Whole electrons as constraints: triplet NS⁻ as its bond stretches, (8e, 6o)

The bond length is set to r = 1.61, 3.2, 4 and 5.2 Å. At each point H is the Coulomb Hamiltonian of 8 electrons in the 6 active orbitals of a ³A₂ CASSCF/cc-pVDZ solution, with 8 inner orbitals (6 a₁, 1 b₁, 1 b₂) kept full. This finite model is defined by its integrals in double precision, and its lower bounds say nothing about the continuum.

The active orbitals are rotated to diagonalize their Löwdin population on one side of the bond, A (N), assigned to A if that exceeds ½, and made natural within each side. At 5.2 Å, A has orbitals 1, 2 and 3 of these (C2v labels):
1 (a₁): N 2pσ
2 (b₁): N 2pπ
3 (b₂): N 2pπ
4 (b₁): S 3pπ
5 (b₂): S 3pπ
6 (a₁): S 3pσ

E(r) is H's lowest triplet eigenvalue, in millihartree (mEh) from −451.973 hartree, and the stretching energy is E(5.2 Å) − E(1.61 Å). Do the density-matrix lower bounds share out fractions of an electron, and what does it buy to forbid that?

Energy bounds are rounded outwards (lower ones down, upper ones up). The gaps and percentages that follow come from the printed numbers, and are rounded up where marked ≤.

⟨H⟩ is linear in the one- and two-electron density matrices (the moments), so its minimum under conditions that every state obeys is a lower bound, here certified in interval arithmetic. The minimizing moments are called the optimum. With annihilators a, occupations n = a†a and their total N, ⟨B†B⟩ ≥ 0 for any linear combination B of monomials aa (D), a†a† (Q) or a†a (G). For aaa (T1) or a†aa (T2), the three-electron terms cancel in ⟨B†B + BB†⟩ ≥ 0. With S_z = S = 1, the sum rules are ⟨X(N↑ − 5)⟩ = ⟨X(N↓ − 3)⟩ = ⟨XS₊⟩ = 0 for X = 1 or a†a.

A count K, meaning a sum of occupations with integer coefficients, has integer eigenvalues, so ⟨(K − j)(K − j − 1)⟩ ≥ 0 for every whole j. This cut is linear in the moments. It says that if ⟨K⟩ has the fractional part f, then K's variance is at least f(1 − f), where G only asks for 0.

Full CI gives a numerically exact trial state Ψ, and a stretching energy of 81.267 mEh. Each lower bound below is followed by its gap to the trial energy, as a share of that. N_A counts the active electrons on A, and is listed by its mean and variance (rounded and uncertified). A ! marks a variance that no state could have.
r | E ≤ | N_A in Ψ | E ≥ by DQG | its N_A | E ≥ by DQG+T1+T2 | its N_A
1.61 Å | −0.478 | 3.562, 0.535 | −1.711 (1.5%) | 3.566, 0.521 | −0.690 (0.26%) | 3.563, 0.530
3.2 Å | 76.906 | 3.021, 0.028 | 75.162 (2.1%) | 3.084, 0.028 ! | 76.904 (≤ 0.0025%) | 3.021, 0.028
4 Å | 79.934 | 3.002, 0.003 | 74.19 (7.1%) | 3.136, 0.004 ! | 79.933 (≤ 0.0013%) | 3.002, 0.003
5.2 Å | 80.789 | 3.000, 0.000 | 71.11 (12%) | 3.169, 0.002 ! | 80.477 (0.38%) | 3.055, 0.004 !
So at 5.2 Å, DQG and DQG+T1+T2 share the charge between the sides as no state or mixture of states could.

At 5.2 Å, Ψ has the leading weights |111221⟩ 1.00 (digits are occupations), and the mean occupations 1.00, 1.00, 1.00, 2.00, 2.00, 1.00. The DQG optimum has 1.03, 1.07, 1.07, 1.72, 1.72, 1.40. A search over coefficients 0 and ±1 now adds, at first one at a time, cuts that are violated by over 0.001 (n with no arrow counts both spins). Each line describes the optimum under the cuts above it, only the first few are shown, and a sum marked ≈ was taken before rounding. From DQG, each line's cut is the best of up to six tried, except an opening one for N_A.

From DQG, where E ≥ 71.11:
K = N_A = n₁ + n₂ + n₃ has the mean 1.029 + 1.070 + 1.070 ≈ 3.169 and, from its terms' variances and covariances, the variance 0.028 + 0.065 + 0.065 + 2(−0.014 − 0.014 − 0.049) ≈ 0.002, below 0.169×0.831 = 0.140 (in Ψ, 3.000 and 0.000). Imposing ⟨(K − 3)(K − 4)⟩ ≥ 0 gives E ≥ 80.787, with 99.98% of the gap closed.

From DQG+T1+T2, where E ≥ 80.477:
K = N_A = n₁ + n₂ + n₃ has the mean 3.055 and the variance 0.004, below 0.055×0.945 = 0.052 (in Ψ, 3.000 and 0.000). Imposing ⟨(K − 3)(K − 4)⟩ ≥ 0 gives E ≥ 80.788, with 99.7% of the gap closed.

At 3.2 Å, the orbitals are 1 [N 2pσ, a₁], 2 [N 2pπ, b₁], 3 [N 2pπ, b₂], 4 [S 3pπ, b₁], 5 [S 3pπ, b₂] and 6 [S 3pσ, a₁], with the first 3 on A. Ψ has the leading weights |111221⟩ 0.971, |211220⟩ 0.022, |011222⟩ 0.0040, |112211⟩ 0.0010, and the mean occupations 1.02, 1.00, 1.00, 2.00, 2.00, 0.98. The DQG optimum has 1.04, 1.02, 1.02, 1.94, 1.94, 1.04.

From DQG, where E ≥ 75.162:
K = N_A = n₁ + n₂ + n₃ has the mean 1.038 + 1.023 + 1.023 ≈ 3.084 and, from its terms' variances and covariances, the variance 0.045 + 0.022 + 0.022 + 2(−0.011 − 0.011 − 0.009) ≈ 0.028, below 0.084×0.916 = 0.077 (in Ψ, 3.021 and 0.028). Imposing ⟨(K − 3)(K − 4)⟩ ≥ 0 gives E ≥ 76.212, with 60% of the gap closed.
K = n₁↓ + n₂ + n₃ has the mean 2.1449 and the variance 0.1216, below 0.1449×0.8551 = 0.1239 (in Ψ, 2.1291 and 0.1130). Imposing ⟨(K − 2)(K − 3)⟩ ≥ 0 gives E ≥ 76.218, with 61% of the gap closed so far.
K = n₂ + n₄↓ + n₆↑ has the mean 2.2592 and the variance 0.1900, below 0.2592×0.7408 = 0.1920 (in Ψ, 2.2494 and 0.1873). Imposing ⟨(K − 2)(K − 3)⟩ ≥ 0 gains next to nothing.
K = n₃ + n₅↓ + n₆↑ has the mean 2.2591 and the variance 0.1898, below 0.2591×0.7409 = 0.1920 (in Ψ, 2.2494 and 0.1873). Imposing ⟨(K − 2)(K − 3)⟩ ≥ 0 gains next to nothing.
K = n₂ + n₃ has the mean 2.0108 and the variance 0.0091, below 0.0108×0.9892 = 0.0107 (in Ψ, 2.0024 and 0.0024). Imposing ⟨(K − 2)(K − 3)⟩ ≥ 0 gives E ≥ 76.228, with 61% of the gap closed so far.

The lower bounds after up to 6 such cuts each, with the share of each gap that the cut for N_A alone closes, and that all of them close (– if the search found none violated by over 0.001, or there was no gap):
r | DQG and cuts | N_A alone | all cuts | DQG+T1+T2 and cuts | N_A alone | all cuts
1.61 Å | −1.711 (1.5%) | – | – | −0.690 (0.26%) | – | –
3.2 Å | 76.232 (0.83%) | 60% (E ≥ 76.212) | 61% | 76.904 (≤ 0.0025%) | – | –
4 Å | 79.839 (0.12%) | 98% (E ≥ 79.839) | 98% | 79.933 (≤ 0.0013%) | – | –
5.2 Å | 80.787 (≤ 0.0025%) | 99.98% (E ≥ 80.787) | 99.98% | 80.788 (≤ 0.0013%) | 99.7% (E ≥ 80.788) | 99.7%

At 5.2 Å, DQG with cuts (0.5 s, the whole search included) is tighter than DQG+T1+T2 without (2.1 s). In this orbital space the stretching energy is at least 71.11 − (−0.478) = 71.588 mEh by DQG, and at least 80.788 − (−0.478) = 81.266 by DQG+T1+T2 and cuts.